Weighted clusters for the spin-1/2 Heisenberg model in a field on the triangle-decorated martini lattice, J = (1, 1, 1, 1, 1), h = 1.2

Spins 1/2 sit on the infinite martini lattice with an extra site joined to both ends of every bond. Its 2D cell has ten sites (A1 to A3, B, C1 to C3, D1 to D3), and B(0,−1) is B shifted by (0,−1) cells. Each cell's 18 bonds form five symmetry classes:
class 1, J₁ = 1: A1–A2, A1–A3, A2–A3 (original bonds, making triangles)
class 2, J₂ = 1: A1–C1, A1–C3, A2–C1, A2–C2, A3–C2, A3–C3 (making hexagons)
class 3, J₃ = 1: A1–B(0,−1), A2–B, A3–B(−1,0) (original bonds, making three-arm stars)
class 4, J₄ = 1: A1–D3(0,−1), A2–D1, A3–D2 (making dimers)
class 5, J₅ = 1: B–D1, B–D2(1,0), B–D3 (making three-arm stars)
H = Σ J Sᵢ·Sⱼ − h Σ Sᶻᵢ counts each bond once, with h = 1.2 and ħ = 1. Bound the ground-state energy per site, e.

Bounds are rounded outwards (lower ones down, upper ones up), and the levels in the term-by-term sum down. Unless stated otherwise, gaps and percentages come from the printed numbers.

Let c₁, c₂, c₃, c₄, c₅ be the means of ⟨S·S⟩ over each class and m(A), m(B), m(C), m(D) those of ⟨Sᶻ⟩ over each letter's sites. Then e = 0.3 c₁ + 0.6 c₂ + 0.3 c₃ + 0.3 c₄ + 0.3 c₅ − 0.36 m(A) − 0.12 m(B) − 0.36 m(C) − 0.36 m(D). Let each bond take the field 0.2 |J| from an A site, 0.2 |J| from a B site, 0.6 |J| from a C site and 0.6 |J| from a D site. One bond splits by its total Sᶻ, with levels −0.75, 0.25, 0.05, 0.45 in classes 1 and 3; −0.25 ± √0.29, −0.15, 0.65 in classes 2, 4 and 5. Term by term, e ≥ −(3/5) × 0.75 − (6/5) × 0.7886 > −1.3964.

Any state bounds e from above. These repeat a unit along the given cell vectors, perhaps with commuting or disjoint gates on top, so that interval arithmetic can evaluate them on the infinite lattice.
optimized unit | repeated by | e ≤
20 unentangled spins | (1,0) (1,−2) | −0.4808
20 spins with 36 commuting gates exp(−iθSᶻSᶻ), one a bond, in local axes | (1,0) (1,−2) | −0.5757
two 10-site clusters | (1,0) (1,−2) | −0.5764
two 10-site clusters joined by three 4-site gates | (1,0) (1,−2) | −0.5944

For Anderson's cluster bound, spread one cell's total couplings, 3 for c₁, 6 for c₂, 3 for c₃, 3 for c₄, 3 for c₅, −3.6 for m(A), −1.2 for m(B), −3.6 for m(C) and −3.6 for m(D), over the matching terms in a cluster, to make an operator W. Averaged over its symmetry copies, ⟨W⟩ = 10e in the ground state, so e ≥ λ/10 for its lowest eigenvalue λ. The weights can be tuned, and other terms added with weights that cancel over equivalent places, since neither changes that average. These are five of 33 clusters tried with tuned weights, each the best trade-off of bound and simplicity in its size range, except IV, picked as a weaker contrast:
I, A1 with its six neighbours: A1, B(0,−1), D3(0,−1), A2, A3, C1, C3
II, A1 with its six neighbours and two further sites: A1, B(0,−1), D3(0,−1), A2, A3, C1, C3, A2(0,−1), A3(1,−1)
III, A1 with its six neighbours and five further sites: A1, B(0,−1), D3(0,−1), A2, A3, C2, C1, C3, A2(0,−1), A3(1,−1), D1(0,−1), D2(1,−1)
IV, a class-1 triangle with its nine neighbours: A1, A2, A3, C1, C2, C3, D1, D2, D3(0,−1), B, B(−1,0), B(0,−1)
V, A1 with its six neighbours and seven further sites: A1, B(0,−1), D3(0,−1), A2, A3, C2, C1, C3, A2(0,−1), A3(1,−1), D1(0,−1), D2(1,−1), B, B(−1,0)

The table has certified lower bounds on e, with the number of free weights in brackets. The gap is from a row's best bound to the best trial state's energy, relative to that energy's magnitude, 0.5944.
cluster | sites | bonds by class | equal weights | tuned weights | added pair terms | added three-site terms | gap | seconds
I | 7 | 3+4+1+1+1 | −0.7273 | −0.6502 (3) | −0.6482 (7) | −0.6482 (13) | 9.1% | 0.4
II | 9 | 3+4+3+1+1 | −0.8186 | −0.6351 (5) | −0.6323 (13) | −0.6313 (24) | 6.2% | 0.8
III | 12 | 3+6+3+3+3 | −0.6565 | −0.6260 (10) | −0.6221 (34) | −0.6193 (106) | 4.2% | 18
IV | 12 | 3+6+3+3+3 | −0.6442 | none free | none free | none free | 8.4% | 0.5
V | 14 | 3+6+5+3+3 | −0.7092 | −0.6233 (12) | −0.6184 (50) | not run | 4.0% | 24
On V, tuned weights close 75% of the gap from −0.7092 and added pair terms 4.3%. The 9 sites of II beat the 12 of IV by 0.0129.

Number the sites of II from 1 to 9. Each row's terms share its weight evenly.
for | terms | equal weight | mean in a ground state of that W | tuned weight
c₁ | 1–4, 1–5 | 2 | −0.031 | 2.626
c₁ | 4–5 | 1 | −0.673 | 0.374
c₂ | 1–6, 1–7 | 3 | −0.366 | 3.748
c₂ | 4–6, 5–7 | 3 | −0.133 | 2.252
c₃ | 1–2 | 1 | 0.150 | 2.342
c₃ | 2–8, 2–9 | 2 | −0.428 | 0.658
c₄ | 1–3 | 3 | −0.382 | 3
c₅ | 2–3 | 3 | −0.370 | 3
m(A) | 1 | −0.72 | −0.367 | −2.601
m(A) | 4, 5 | −1.44 | 0.035 | −0.962
m(A) | 8, 9 | −1.44 | 0.424 | −0.037
m(B) | 2 | −1.2 | −0.291 | −1.2
m(C) | 6, 7 | −3.6 | 0.422 | −3.6
m(D) | 3 | −3.6 | 0.396 | −3.6
Equal weights let m(A) be −0.367 on site 1 but 0.424 on the equivalent site 8. Tuning gives these two terms the weights −2.6 and −0.019, and both means become −0.058 in a mixture of the tuned W's lowest states. For total Sᶻ = −1/2, 1/2, 3/2, 5/2, 7/2, W's lowest levels are −6.0753, −6.3496, −6.3505, −6.3004, −5.9703, and no other sector goes below the least of them. With these rounded weights, interval Cholesky factorization proves W ≥ −6.3506, so e ≥ −0.6351.

That optimum still tells apart operators that the lattice makes equivalent. Added terms equalize the sets (a), (b) and (c) in turn, each the best of up to four tried, using three of the eight further free weights.
set | added terms | mean just before its turn | weight
(a) | Sᶻ₁Sᶻ₈, Sᶻ₁Sᶻ₉ | 0.110 | −0.34
(a) | Sᶻ₈Sᶻ₉ | 0.164 | 0.34
(b) | SˣSˣ + SʸSʸ on 1–8, 1–9 | 0.074 | −0.19
(b) | SˣSˣ + SʸSʸ on 8–9 | 0.151 | 0.19
(c) | Sᶻ₁Sᶻ₄, Sᶻ₁Sᶻ₅ | −0.083 | −0.33
(c) | Sᶻ₄Sᶻ₅ | −0.040 | 0.33
The 14 earlier weights are now 2.74, 0.26, 3.68, 2.32, 2.31, 0.69, 3, 3, −2.55, −1.01, −0.04, −1.2, −3.6, −3.6. With this rounding, W ≥ −6.3253, so e ≥ −0.6326, a gain of 0.0025. With unrounded weights, the three steps bring 47%, 25% and 28% of the gain. The table's −0.6323 comes from a separate certificate, with all 13 free weights tuned to seven decimals.

The best lower bound is the table's entry for V with added pair terms, whose certificate isn't printed. So −0.6184 ≤ e ≤ −0.5944, which is 0.1136 to 0.1376 below the unentangled state's −0.4808. Diagonalizing 10 sites with periods (1,0) (0,1) gives an uncertified −0.5840, which the upper bound rules out for the infinite lattice.
uncertified mean | optimum of cluster V | best trial state | difference × coefficient in e
c₁ | −0.1991 | −0.1930 | 0.0018
c₂ | −0.1645 | −0.1565 | 0.0048
c₃ | −0.3360 | −0.2281 | 0.0324
c₄ | −0.1813 | −0.1808 | 0.0002
c₅ | −0.0255 | −0.0667 | −0.0124
m(A) | −0.0782 | −0.0657 | −0.0045
m(B) | 0.0429 | 0.0480 | −0.0006
m(C) | 0.4375 | 0.4404 | −0.0010
m(D) | 0.4516 | 0.4427 | 0.0032
The last column adds up to 0.0239, which differs from cluster V's gap of 0.0240 owing to rounding.

Retuning cluster III, without added terms, at other values of h gives these bounds, beside some of its uncertified means:
h | e ≥ | m(A) | m(B) | m(C) | m(D)
0.45 | −0.4600 | −0.14 | −0.11 | 0.34 | 0.37
0.7 | −0.5062 | −0.11 | −0.05 | 0.39 | 0.43
0.95 | −0.5641 | −0.08 | 0.03 | 0.43 | 0.45
1.45 | −0.6898 | −0.06 | 0.08 | 0.44 | 0.46
1.7 | −0.7551 | −0.06 | 0.09 | 0.44 | 0.47
2.2 | −0.9009 | 0.14 | −0.01 | 0.48 | 0.48
Used as a trial state at another h, the original ground state has energy e + (−0.3 m(A) − 0.1 m(B) − 0.3 m(C) − 0.3 m(D))(h − 1.2), which can't be below that row's bound. Since e ≤ −0.5944, h = 2.2 gives 0.3 m(A) + 0.1 m(B) + 0.3 m(C) + 0.3 m(D) ≤ (−0.9009 + 0.5944)/(−1) ≤ 0.307 and h = 0.45 gives 0.3 m(A) + 0.1 m(B) + 0.3 m(C) + 0.3 m(D) ≥ (−0.4600 + 0.5944)/0.75 ≥ 0.179.